XY network of six spins with a mode that stretches two bonds

With Pauli matrices X, Y, Z, and no cut-off on the quanta, whose energy is the unit,
H = h + a†a + gV(a + a†), g = 0.2,
h = 0.5(X₁X₂ + Y₁Y₂ + X₁X₃ + Y₁Y₃ + X₂X₃ + Y₂Y₃ + X₂X₄ + Y₂Y₄ + X₂X₅ + Y₂Y₅ + X₂X₆ + Y₂Y₆ + X₃X₄ + Y₃Y₄ + X₃X₆ + Y₃Y₆ + X₄X₅ + Y₄Y₅),
V = X₂X₆ + Y₂Y₆ + X₃X₄ + Y₃Y₄.
Enclose the lowest energy E.

Bounds are rounded outwards (lower ones down, upper ones up). Gaps come from the printed numbers.

h has the lowest level −3.6183. With |A|² = A†A, dropping |a + gV|² leaves h − 0.04V² ≥ −3.967, where
V² = 4 − 2(Z₂Z₆ + Z₃Z₄) + 2(X₂X₃X₄X₆ + X₂Y₃Y₄X₆ + Y₂X₃X₄Y₆ + Y₂Y₃Y₄Y₆).
The bound ignores the commutators
C = [h, V] = i(X₁Z₂Y₆ − Y₁Z₂X₆ + X₁Z₃Y₄ − Y₁Z₃X₄ + X₂Y₃Z₄ + X₂Z₃Y₄ − Y₂X₃Z₄ − Y₂Z₃X₄ − X₂Y₃Z₆ + Y₂X₃Z₆ + Z₂X₃Y₆ − Z₂Y₃X₆ + Z₂X₄Y₆ − Z₂Y₄X₆ + Z₂X₅Y₆ − Z₂Y₅X₆ − X₃Z₄Y₅ + Y₃Z₄X₅ − Z₃X₄Y₆ + Z₃Y₄X₆),
D = [V, C] = −2(X₁X₂ + Y₁Y₂ + X₁X₃ + Y₁Y₃ + X₂X₅ + Y₂Y₅ + X₄X₅ + Y₄Y₅) − 4(X₂X₃ + Y₂Y₃ + X₂X₄ + Y₂Y₄ + X₃X₆ + Y₃Y₆) + 4(X₂Z₃X₄Z₆ + Y₂Z₃Y₄Z₆ + Z₂X₃Z₄X₆ + Z₂Y₃Z₄Y₆ + Z₂Z₃X₄X₆ + Z₂Z₃Y₄Y₆),
C†C = 20 + 2(X₁X₂ + Y₁Y₂ + X₁X₃ + Y₁Y₃ + X₁X₄ + Y₁Y₄ − Z₁Z₄ + X₁X₅ + Y₁Y₅ + X₁X₆ + Y₁Y₆ − Z₁Z₆ − Z₂Z₄ + X₂X₅ + Y₂Y₅ + X₃X₅ + Y₃Y₅ − Z₃Z₅ − Z₃Z₆ + X₄X₅ + Y₄Y₅ − Z₅Z₆) − 8(Z₂Z₃ + Z₄Z₆) + 4(X₂X₆ + Y₂Y₆ + X₃X₄ + Y₃Y₄) + 2(X₁X₂X₃X₄ + X₁Y₂Y₃X₄ − X₁Z₂Z₃X₄ + Y₁X₂X₃Y₄ + Y₁Y₂Y₃Y₄ − Y₁Z₂Z₃Y₄ + X₁X₂X₃X₆ + X₁Y₂Y₃X₆ − X₁Z₂Z₃X₆ + Y₁X₂X₃Y₆ + Y₁Y₂Y₃Y₆ − Y₁Z₂Z₃Y₆ + X₁X₃X₄X₅ + X₁Y₃X₄Y₅ + Y₁X₃Y₄X₅ + Y₁Y₃Y₄Y₅ + X₂X₃X₄X₅ + X₂Y₃X₄Y₅ + Y₂X₃Y₄X₅ + Y₂Y₃Y₄Y₅ − Z₂Z₃X₄X₅ − Z₂Z₃Y₄Y₅ + X₂Y₃X₄Y₆ + Y₂X₃Y₄X₆ + Z₂X₃Z₄X₆ + Z₂Y₃Z₄Y₆ + Z₂Z₃X₄X₆ + Z₂Z₃Y₄Y₆ + X₂X₃X₅X₆ + X₂X₃Y₅Y₆ + Y₂Y₃X₅X₆ + Y₂Y₃Y₅Y₆ − X₂Z₄X₅Z₆ − Y₂Z₄Y₅Z₆ − Z₂Z₄X₅X₆ − Z₂Z₄Y₅Y₆ + X₃X₄X₅X₆ + X₃Y₄X₅Y₆ + Y₃X₄Y₅X₆ + Y₃Y₄Y₅Y₆) + 10(X₂X₃X₄X₆ + Y₂Y₃Y₄Y₆) + 8(X₂X₃Y₄Y₆ + Y₂Y₃X₄X₆ + Z₂Z₃Z₄Z₆) − 4(X₂Z₃Z₄X₆ + Y₂Z₃Z₄Y₆ + Z₂X₃X₄Z₆ + Z₂Y₃Y₄Z₆) − 2(X₁Z₂X₃Z₄Y₅Y₆ − X₁Z₂Y₃Z₄X₅Y₆ − X₁Z₂Z₃Y₄X₅Y₆ + X₁Z₂Z₃Y₄Y₅X₆ − Y₁Z₂X₃Z₄Y₅X₆ + Y₁Z₂Y₃Z₄X₅X₆ + Y₁Z₂Z₃X₄X₅Y₆ − Y₁Z₂Z₃X₄Y₅X₆).

Eigenstates have ⟨[H, Va]⟩ = ⟨(C − V)a − gV²⟩ = 0. Adding cg times this and its adjoint turns the square into |a + g(1 − c)V − gcC|², and leaves h − g²[(1 + c²)V² − c(1 − c)D + c²C†C]. Its lowest level, a lower bound on E for any c, is at least −3.946 at c = 0.05, −3.934 at 0.1, −3.929 at 0.15, −3.934 at 0.2 and −3.946 at 0.25 (near the best of eleven values tried, 20 ms in all). For c = 0.15 the operator is
h − 0.0409V² + 0.0051D − 0.0009C†C.

The adiabatic bound works with the coordinate q = (a + a†)/2 instead. The zero-point energy of an oscillator of frequency κ gives a†a ≥ (1 − κ²)q² − (1 − κ)/2, and what is left can be minimized at each q. The lowest level of h + 0.4qV is concave in q, so it lies above its chords, and its slope is at most 1.6 in size. At q = −1, −0.8, …, 1 it is at least −3.027, −3.086, −3.179, −3.301, −3.449, −3.619, −3.808, −4.013, −4.232, −4.463, −4.704. With κ = 0.45 the worst piece is −3.539 − 1.155q + 0.7975q² − 0.275, at q ≈ 0.724, so E ≥ −4.233. A finer and wider grid gives −4.231 at κ = 0.45, and a coherent state at q = 0.55 gives E ≤ −3.873.

Ritz gives −3.831 with 1 quantum, −3.886 with 2 and −3.90030 with 4. From below, E ≥ x if every 64×64 pivot Fₙ = h + n − x − (n + 1)g²VFₙ₊₁⁻¹V is positive, where a completed square shows Fₙ ≥ n/2 for large n. With that and Ritz at 15 quanta, E is in [−3.9005543, −3.9005542] (0.1 s). Relative to the shift from h's level (≈ 0.282) the gaps are 24% (square), 10% (commutator) and 117% (adiabatic).

uncertified means | h | V² | D | C†C
lowest level at c = 0 | −3.59 | 9.53 | 12.47 | 18.26
at c = 0.15 | −3.58 | 9.66 | 11.90 | 18.11
Ritz state, with ⟨a†a⟩ ≈ 0.31 | −3.56 | 9.70 | 11.57 | 18.58

As g varies, with the lower bounds on the left:
g | square | commutator (c) | adiabatic (κ) | E | coherent state
0.05 | −3.639 | −3.636 (0.15) | −3.739 (0.88) | [−3.634, −3.633] | −3.631
0.1 | −3.699 | −3.689 (0.15) | −3.876 (0.75) | [−3.681, −3.680] | −3.672
0.15 | −3.806 | −3.784 (0.15) | −4.037 (0.6) | [−3.767, −3.766] | −3.748
0.2 | −3.967 | −3.929 (0.15) | −4.231 (0.45) | [−3.901, −3.900] | −3.873
0.3 | −4.491 | −4.428 (0.15) | −4.782 (0.25) | [−4.376, −4.375] | −4.340
0.4 | −5.352 | −5.278 (0.1) | −5.665 (0.1) | [−5.220, −5.219] | −5.192